Three-photon Rabi model: can a converged truncation be trusted?

A doublet (σz = ±1, σ₊ = σ₋† = |↑⟩⟨↓|) couples to an untruncated oscillator a. In units of a's quantum,
H = a†a + 1.5σz + 0.04(a³ + a†³)(σ₊ + σ₋).
Among the states that H connects to |2,↓⟩ (two quanta), the lowest level seems to settle when a few are kept. Is that plateau the sector's ground energy?

Bounds are rounded outwards (lower ones down, upper ones up).

a³σ₊ annihilates |2,↓⟩, and a†³σ₊ and a†³σ₋ alternately generate |2,↓⟩, |5,↑⟩, |8,↓⟩, |11,↑⟩, |14,↓⟩, …. In this chain d(n) = ⟨n|H|n⟩ and β(n) = ⟨n−1|H|n⟩², counting sites from 0.
|6j+2,↓⟩: d(2j) = (6j+2) − 1.5 = 6j + 0.5, β(2j) = 0.0016(6j+2)(6j+1)(6j).
|6j+5,↑⟩: d(2j+1) = (6j+5) + 1.5 = 6j + 6.5, β(2j+1) = 0.0016(6j+5)(6j+4)(6j+3).
Thus d = 0.5, 6.5, 6.5, 12.5, 12.5, 18.5, 18.5, 24.5, … and β = 0, 0.096, 0.5376, 1.584, 3.4944, 6.528, 10.944, 17.0016, ….

Cut after sites 1, 2, 3, 4, 6 and 8, the chain gives the upper bounds 0.48404245, 0.48380250, 0.48379704, 0.48379690, 0.48379690 and 0.48379690.

Further along, a flat wave of alternating sign has about this energy:
n | (d(n) + d(n+1))/2 | β(n+1) | β(n+2) | mean d minus both √β
2 | 9.5 | 1.584 | 3.4944 | 6.37
4 | 15.5 | 6.528 | 10.944 | 9.64
10 | 33.5 | 62.832 | 80.9856 | 16.6
20 | 63.5 | 419.328 | 481.1136 | 21.1
40 | 123.5 | 3050.4 | 3277.2096 | 11.0
100 | 303.5 | 44950.656 | 46294.6176 | −124
200 | 603.5 | 352557.216 | 357836.6976 | −588
400 | 1203.5 | 2792538.336 | 2813464.8576 | −2145
1000 | 3003.5 | 43373025.696 | 43503101.3376 | −10178

Far out, d grows as 6j and √β as √0.3456·j^(3/2). Put the amplitudes 1, −1, … on the 2 sites from n = 2j, which have one link between them. The energy is (Σd − 2Σ√β)/2:
j | Σd | Σ√β ≥ | energy ≤
20 | 247 | 55.23 | 68.3
100 | 1207 | 593.76 | 9.8
200 | 2407 | 1671.08 | −467.5
400 | 4807 | 4714.78 | −2311.2
2000 | 24007 | 52607.65 | −40604.1
Its leading term is (0 − 2·√0.3456/2)j^(3/2) ≈ −0.588j^(3/2), which tends to −∞. So H has no lower bound in this sector, and 0.48379690 is not a ground-state energy.

Longer cuts give 0.48379690 after site 42, −19.08 after site 70 and −234 after site 140.